(s + d)⊗h pseudo-Jahn–Teller model with anharmonicity: lowest level of a sector

A level |s⟩ (σz = −1) and five degenerate levels |i⟩ (σz = +1) are mixed by five degenerate vibrations aᵢ. Their number of quanta, N = Σaᵢ†aᵢ, has no cut-off, and in units of one quantum
H = N + 0.5σz + 0.5N(N − 1) + 1.5Σᵢ(|s⟩⟨i| + |i⟩⟨s|)(aᵢ + aᵢ†).
Enclose the lowest energy E among the states that H connects to |s⟩ with no quanta.

Bounds, which may include a small safety margin, are rounded outwards (lower ones down, upper ones up). Gaps, misses and percentage errors come from the printed numbers.

Rotations and reflections leave one state for each N: (Σaᵢ†²)ʲ on the starting state for N = 2j, and Σaᵢ†|i⟩⟨s| on that for N = 2j+1. Raising an |s⟩ state gives Σaᵢaᵢ† = N + 5 as the squared norm, and lowering it gives N. In this chain d(n) = ⟨n|H|n⟩ and β(n) = ⟨n−1|H|n⟩², counting sites from 0.
d(2j) = 2j − 0.5 + 0.5(2j)(2j−1) = 2j² + j − 0.5, β(2j) = 2.25(2j).
d(2j+1) = (2j+1) + 0.5 + 0.5(2j+1)(2j) = 2j² + 3j + 1.5, β(2j+1) = 2.25(2j+5).
Thus d = −0.5, 1.5, 2.5, 6.5, 9.5, 15.5, 20.5, 28.5, … and β = 0, 11.25, 4.5, 15.75, 9, 20.25, 13.5, 24.75, ….

For any weight q > 0, a link can lower the energy by at most qψ(n)² + (β/q)ψ(n−1)², by a completed square. So H ≥ diag R, with R(n) = d(n) − q(n) − β(n+1)/q(n+1) and q(0) = 0. The weights q(2j) = 1.5(2j) and q(2j+1) = 0.75(2j+5) give
R(2j) = 2j² + j − 0.5 − 1.5(2j) − 3 = 2j² − 2j − 3.5,
R(2j+1) = 2j² + 3j + 1.5 − 0.75(2j+5) − 1.5 = 2j² + 1.5j − 3.75.
So R = −3.5, −3.75, −3.5, −0.25, 0.5, … and E ≥ R(1) = −3.75.

Now keep sites 0 to 5 exact. For the tail, q(2j) = 2.5(2j) and q(2j+1) = 1.25(2j+5) give
R(2j) = 2j² + j − 0.5 − 2.5(2j) − 1.8 = 2j² − 4j − 2.3,
R(2j+1) = 2j² + 3j + 1.5 − 1.25(2j+5) − 0.9 = 2j² + 0.5j − 5.65.
Beyond site 5, R(n) ≥ R(6) = 3.7 ≥ x = −3.423, so there the pivots of H − x, eliminated inwards by p(n) = d(n) − x − β(n+1)/p(n+1), are at least q(n). From q(6) = 15, rounding down:
p(5): 18.923 − 13.5/15 → 18.023
p(4): 12.923 − 20.25/18.023 → 11.799
p(3): 9.923 − 9/11.799 → 9.16
p(2): 5.923 − 15.75/9.16 → 4.203
p(1): 4.923 − 4.5/4.203 → 3.852
p(0): 2.923 − 11.25/3.852 → 0.002
All are positive, so E ≥ −3.423. The state ψ = (100, −87, 44, −19, 5, −1) has Σψ² = 19892 and Σdψ² = −5000 + 11353.5 + 4840 + 2346.5 + 237.5 + 15.5 = 13793, and the links subtract 2(8700√11.25 + 3828√4.5 + 836√15.75 + 95√9 + 5√20.25) ≥ 81852, so ⟨H⟩ ≤ (13793 − 81852)/19892 ≤ −3.421.

The coupling lowers the level by S = d(0) − E ≈ 2.92. Each row is a separate certificate, whose pivots keep more digits than the worked ones.
last site kept | lower (pivots) | upper (chain cut there) | gap/S | time
1 | −4.30 (tail) | −2.99 | 0.45 | 3 ms
2 | −3.43 | −3.29 | 0.048 | 3 ms
3 | −3.425 | −3.409 | 0.0055 | 4 ms
4 | −3.4225 | −3.4203 | 7.5e-4 | 3 ms
6 | −3.4215659 | −3.4215625 | 1.2e-6 | 3 ms
7 | −3.421563937 | −3.421563896 | 1.4e-8 | 3 ms
(tail): set by the least R further out.

The bound −3.75 misses by 11% of S, of which 67% is ⟨R⟩ − R(1) and 33% the dropped squares. Uncertified, ⟨N⟩ ≈ 0.635 and ⟨σz⟩ ≈ −0.201.

Second-order perturbation theory about site 0 gives −0.5 − 11.25/2 ≈ −6.125, which is too low by 93% of S. Fourth order adds (11.25/2²)(11.25/2 − 4.5/3) ≈ 11.602, and the sum, 5.477, is too high by 305% of S.

With the couplings scaled by λ, new round weights, and the miss and S taken from each row's upper bound:
λ | bound from the least R | E | its miss/S
0.25 | −0.8750 | [−0.8157, −0.8156] | 19%
0.5 | −1.6250 | [−1.5353, −1.5352] | 8.7%
1.5 | −6.375 | [−5.602, −5.601] | 15%
2 | −9.00 | [−7.99, −7.98] | 14%
3 | −15.50 | [−13.26, −13.25] | 18%